Is there a gap in a qutrit chain with the moves 020 ↔ 101 and 211 ↔ 220?

Each site of an infinite chain has the states |0⟩, |1⟩, |2⟩, and H = Σhᵢ, where hᵢ acts on 3 consecutive sites as P₁ + P₂ + (1/2)P₃, with orthogonal projectors on
P₁: 2|020⟩ − 3|101⟩
P₂: |211⟩ − 2|220⟩
P₃: |001⟩
Bound Δ, the infimum of the positive spectrum over all finite defects and domain walls between zero-energy states.

All bounds are rounded outwards (lower ones down, upper ones up). The percentage width comes from the printed bounds.

The moves conserve the count N(1) + 2N(2). Up to period 3, the repeating patterns on which no term acts are 0, 1, 2, 12, 012, 021 and 122.

Upper bounds. H maps a finite defect in such patterns only to other shapes and positions of it, and any positive level among these is at least Δ. A search of thousands of defects for low levels gave these examples:
- …000 2 000… and …000 101 000… form a closed class, which stays in place. On it 26H = [[8,−12], [−12,31]]. Here the lowest level is (39 − √1105)/52 ≤ 0.1108.
- …222 00 111…, …222 110 111… and …222 1020 111… form a closed class, which stays in place. On it 130H = [[169,−52,0], [−52,116,−60], [0,−60,40]]. Here the lowest level is at most 0.02187, a root of 130x³ − 325x² + 190x − 4.
- …222 0012 000…, …222 11012 000…, …222 10202 000… and …222 102101 000… form a closed class, which stays in place. On it 130H = [[169,−52,0,0], [−52,116,−60,0], [0,−60,80,−60], [0,0,−60,90]]. Here the lowest level is at most 0.01655, a root of 1690x⁴ − 5915x³ + 6535x² − 2282x + 36.

On 4 sites, h₁+h₂ splits the strings on which it acts into connected classes:
0001 (and 5 more with this spectrum): 1/2
0020 0101 (and 11 more with this spectrum): [[4,−6], [−6,9]]/13, eigenvalues 0, 1

On 5 sites, h₁+h₂+h₃ has these classes:
00001 (and 23 more with this spectrum): 1/2
00020 00101: [[8,−12], [−12,31]]/26, characteristic polynomial 26x² − 39x + 4, eigenvalues (39 − √1105)/52, (39 + √1105)/52
00200 01010 (and 44 more with this spectrum): [[4,−6], [−6,9]]/13, eigenvalues 0, 1
02001 10020 10101: [[21,0,−12], [0,8,−12], [−12,−12,36]]/26, characteristic polynomial 338x³ − 845x² + 462x − 36, eigenvalues 0.0932, 0.651, 1.76
02020 02101 10120: [[8,−6,−6], [−6,9,0], [−6,0,9]]/13, eigenvalues 0, 9/13, 17/13
21020 21101 22001: [[40,−60,0], [−60,116,−52], [0,−52,169]]/130, characteristic polynomial 130x³ − 325x² + 190x − 4, eigenvalues 0.0219, 0.881, 1.60
21120 22020 22101: [[13,−26,0], [−26,72,−30], [0,−30,45]]/65, characteristic polynomial x(65x² − 130x + 49), eigenvalues 0, (65 − 4√65)/65, (65 + 4√65)/65

Lower bounds. Let εₘ be the least nonzero level of m consecutive terms with open ends. Terms more than 2 apart commute, so their products are ≥ 0, and ‖h‖ ≤ 1. Squaring the block and adding its translates, as Knabe did, then gives Δ ≥ (mεₘ − 2²)/(m − 2), which no length below makes positive. More flexibly, a semidefinite program makes Σᵢⱼhᵢhⱼ/(m − |i − j|) − γΣhᵢ/m + Y⊗1 − 1⊗Y ≥ 0 on the block, where Y acts on the excited states of m − 1 terms, within each class of strings that they connect. Over all translates Y cancels and only distant products are missing, so H² ≥ γH and Δ ≥ γ.
m | largest matrix | εₘ ≥ | in the class of | unknowns in Y | γ | seconds
3 | 3 | 0.0218 | 21020 | 18 | fails (≈ −0.62) | 0.05
4 | 4 | 0.0218 | 021020 | 90 | fails (≈ −0.62) | 0.1
5 | 5 | 0.0165 | 2102020 | 385 | 0.01643 | 5

What mattered at m = 5. Each version of that inequality is limited by a worst block state (uncertified), whose products at distance 0, 1, … add up to about the best γ, in units of its energy. With Y = 0 it has 43, ≈0, 53, ≈0, 4% of its energy on successive terms, whereas Y forces equal shares.
version | % of its energy in the leading parts of h | products by distance | γ
Y = 0 | P₁: 81, P₃: 19 | 0.903, ≈0, −1.374, ≈0, ≈0 | none
no products beyond distance 2 | P₁: 76, P₃: 24 | 0.880, ≈0, −1.002 | none
full | P₃: 59, P₂: 34, P₁: 7 | 0.7057, ≈0, −0.6893, ≈0, ≈0 | 0.01643

So 0.01643 ≤ Δ ≤ 0.01655, a width of 0.73% of the upper bound.